Weighted clusters for the spin-1/2 Heisenberg model in a field on a six-coordinated trigonal net, J = (0.3, 1), h = 1.2

Spins 1/2 sit on an infinite six-coordinated trigonal net. Its 3D cell has three sites (A1 to A3), and A2(−1,0,−1) is A2 shifted by (−1,0,−1) cells. Each cell's nine bonds form two symmetry classes:
class 1, J₁ = 0.3: A1–A2, A1–A2(−1,0,−1), A1–A3(1,0,−1), A1–A3(0,1,−1), A2–A3(0,−1,0), A2–A3(0,0,1) (making separate nets)
class 2, J₂ = 1: A1–A2(0,1,−1), A1–A3, A2–A3(1,0,0) (making chains)
H = Σ J Sᵢ·Sⱼ − h Σ Sᶻᵢ counts each bond once, with h = 1.2 and ħ = 1. Bound the ground-state energy per site, e.

Bounds are rounded outwards (lower ones down, upper ones up). Unless stated otherwise, gaps and percentages come from the printed numbers.

Let c₁, c₂ be the means of ⟨S·S⟩ over each class and m that of ⟨Sᶻ⟩ over the sites. Then e = 0.6 c₁ + c₂ − 1.2 m. Let each bond take the field 0.375 |J| from each end. One bond splits by its total Sᶻ, with levels −0.225, 0.075, −0.0375, 0.1875 in class 1; −0.75, 0.25, −0.125, 0.625 in class 2. Term by term, e ≥ −2 × 0.225 − 0.75 = −1.2000.

Any state bounds e from above. These repeat a unit along the given cell vectors, perhaps with commuting or disjoint gates on top, so that interval arithmetic can evaluate them on the infinite lattice.
optimized unit | repeated by | e ≤
six unentangled spins | (1,1,0) (1,0,−1) (0,1,−1) | −0.5125 + 10⁻⁶
six spins with 18 commuting gates exp(−iθSᶻSᶻ), one a bond, in local axes | (1,1,0) (1,0,−1) (0,1,−1) | −0.5920
one 12-site cluster | (1,1,−2) (1,0,1) (0,1,1) | −0.5838
one 16-site and one 2-site cluster joined by one 4-site and one 3-site gate | (1,1,−2) (1,0,1) (0,2,0) | −0.5908

For Anderson's cluster bound, spread one cell's total couplings, 1.8 for c₁, 3 for c₂ and −3.6 for m, over the matching terms in a cluster, to make an operator W. Averaged over its symmetry copies, ⟨W⟩ = 3e in the ground state, so e ≥ λ/3 for its lowest eigenvalue λ. The weights can be tuned, and other terms added with weights that cancel over equivalent places, since neither changes that average. These are six of 50 clusters tried with tuned weights, each the best trade-off of bound and simplicity in its size range, except IV, picked as a weaker contrast:
I, A1 with four of its six neighbours: A1, A3, A2(0,1,−1), A2(−1,0,−1), A3(1,0,−1)
II, A1 with its six neighbours: A1, A3, A2(0,1,−1), A2(−1,0,−1), A3(1,0,−1), A2, A3(0,1,−1)
III, A1 with its six neighbours and two further sites: A1, A3, A2(0,1,−1), A2(−1,0,−1), A3(1,0,−1), A2, A3(0,1,−1), A2(−1,0,0), A3(1,1,−1)
IV, a hexagon with three of its 21 neighbours: A1, A2, A3(1,0,0), A1(0,0,1), A2(0,1,0), A3, A2(−1,0,0), A3(0,0,1), A1(0,−1,1)
V, A1 with its six neighbours and four further sites: A1, A3, A2(0,1,−1), A2(−1,0,−1), A3(1,0,−1), A2, A3(0,1,−1), A2(0,0,−1), A3(0,0,−1), A2(−1,0,0), A3(1,1,−1)
VI, A1 with its six neighbours and six further sites: A1, A3, A2(0,1,−1), A2(−1,0,−1), A3(1,0,−1), A2, A3(0,1,−1), A2(0,0,−1), A3(0,0,−1), A1(0,1,−1), A1(0,−1,1), A2(−1,0,0), A3(1,1,−1)

The table has certified lower bounds on e, with the number of free weights in brackets. The gap is from a row's best bound to the best trial state's energy, relative to that energy's magnitude, 0.5920.
cluster | sites | bonds by class | equal weights | tuned weights | added pair terms | added three-site terms | gap | seconds
I | 5 | 2+2 | −0.9754 | −0.6991 (2) | none free | none free | 18% | 0.2
II | 7 | 4+2 | −1.0214 | −0.6745 (4) | −0.6745 (6) | none free | 14% | 0.5
III | 9 | 4+4 | −0.8567 | −0.6544 (6) | −0.6505 (12) | −0.6496 (20) | 9.7% | 1
IV | 9 | 6+6 | −0.8014 | −0.6810 (1) | none free | none free | 15% | 0.5
V | 11 | 6+6 | −0.7767 | −0.6512 (9) | −0.6415 (33) | −0.6383 (99) | 7.8% | 26
VI | 13 | 8+8 | −0.7286 | −0.6464 (12) | −0.6366 (48) | not run | 7.5% | 15
On VI, tuned weights close 60% of the gap from −0.7286 and added pair terms 7.2%. The 7 sites of II beat the 9 of IV by 0.0065.

Number the sites of VI from 1 to 13. Each row's terms share its weight evenly.
for | terms | equal weight | mean in a ground state of that W | tuned weight
c₁ | 1–4, 1–5 | 0.45 | −0.237 | 0.71
c₁ | 1–6, 1–7 | 0.45 | −0.237 | 0.71
c₁ | 2–8, 3–9 | 0.45 | −0.292 | 0.19
c₁ | 2–11, 3–10 | 0.45 | −0.292 | 0.19
c₂ | 1–2, 1–3 | 0.75 | −0.342 | 2.19
c₂ | 2–12, 3–13 | 0.75 | −0.334 | 0.63
c₂ | 4–9, 5–8 | 0.75 | −0.524 | 0.09
c₂ | 6–11, 7–10 | 0.75 | −0.524 | 0.09
m | 1 | −18/65 | 0.103 | −1.42
m | 2, 3 | −36/65 | −0.032 | −1.27
m | 4, 5 | −36/65 | 0.071 | −0.22
m | 6, 7 | −36/65 | 0.071 | −0.22
m | 8, 9 | −36/65 | 0.115 | −0.1
m | 10, 11 | −36/65 | 0.115 | −0.1
m | 12, 13 | −36/65 | 0.358 | −0.27
Equal weights let m be −0.032 on site 2 but 0.358 on the equivalent site 12. Tuning gives these two terms the weights −0.64 and −0.14, and both means become 0.123 in a mixture of the tuned W's lowest states. For total Sᶻ = −1/2, 1/2, 3/2, 5/2, 7/2, W's lowest levels are −1.8615, −1.9144, −1.9390, −1.9384, −1.9121, and no other sector goes below the least of them. With these rounded weights, interval Cholesky factorization proves W ≥ −1.9391, so e ≥ −0.6464.

That optimum still tells apart operators that the lattice makes equivalent. Added terms equalize the sets (a), (b) and (c) in turn, each the best of up to four tried, using five of the 36 further free weights.
set | added terms | mean just before its turn | weight
(a) | SˣSˣ + SʸSʸ on 2–9, 3–8 | −0.183 | 0.18
(a) | SˣSˣ + SʸSʸ on 4–8, 5–9 | −0.232 | −0.09
(a) | SˣSˣ + SʸSʸ on 6–12, 7–13 | −0.226 | −0.09
(b) | SˣSˣ + SʸSʸ on 2–10, 3–11 | −0.182 | 0.15
(b) | SˣSˣ + SʸSʸ on 4–13, 5–12 | −0.227 | −0.15
(c) | SˣSˣ + SʸSʸ on 1–8, 1–9 | 0.177 | −0.23
(c) | SˣSˣ + SʸSʸ on 2–6, 3–7 | 0.188 | 0.15
(c) | SˣSˣ + SʸSʸ on 8–9 | 0.215 | 0.08
The 15 earlier weights are now 0.67, 0.7, 0.2, 0.23, 2.25, 0.63, 0.03, 0.09, −1.47, −1.35, −0.16, −0.2, −0.09, −0.12, −0.21. With this rounding, W ≥ −1.9275, so e ≥ −0.6425, a gain of 0.0039. With unrounded weights, the three steps bring 52%, 30% and 18% of the gain. The table's −0.6366 comes from a separate certificate, with all 48 free weights tuned to seven decimals.

The best lower bound is the table's entry for VI with added pair terms, whose certificate isn't printed. So −0.6366 ≤ e ≤ −0.5920, which is 0.0795 to 0.1241 below the unentangled state's −0.5125. Diagonalizing 12 sites with periods (1,0,0) (0,2,0) (0,0,2) gives an uncertified −0.5164, which the upper bound rules out for the infinite lattice.
uncertified mean | optimum of cluster VI | best trial state | difference × coefficient in e
c₁ | −0.2179 | −0.1912 | 0.0160
c₂ | −0.3592 | −0.3073 | 0.0519
m | 0.1222 | 0.1416 | −0.0233
The last column adds up to 0.0446, which is cluster VI's gap.

Retuning cluster V, without added terms, at other values of h gives these bounds, beside its uncertified means:
h | e ≥ | c₁ | c₂ | m
0.45 | −0.5880 | −0.24 | −0.42 | 0.05
0.7 | −0.6012 | −0.24 | −0.41 | 0.07
0.95 | −0.6218 | −0.23 | −0.39 | 0.10
1.45 | −0.6867 | −0.22 | −0.33 | 0.16
1.7 | −0.7310 | −0.19 | −0.28 | 0.20
2.2 | −0.8463 | −0.13 | −0.18 | 0.27
Used as a trial state at another h, the original ground state has energy e + (−m)(h − 1.2), which can't be below that row's bound. Since e ≤ −0.5920, h = 2.2 gives m ≤ (−0.8463 + 0.5920)/(−1) ≤ 0.255 and h = 0.45 gives m ≥ (−0.5880 + 0.5920)/0.75 ≥ 0.005.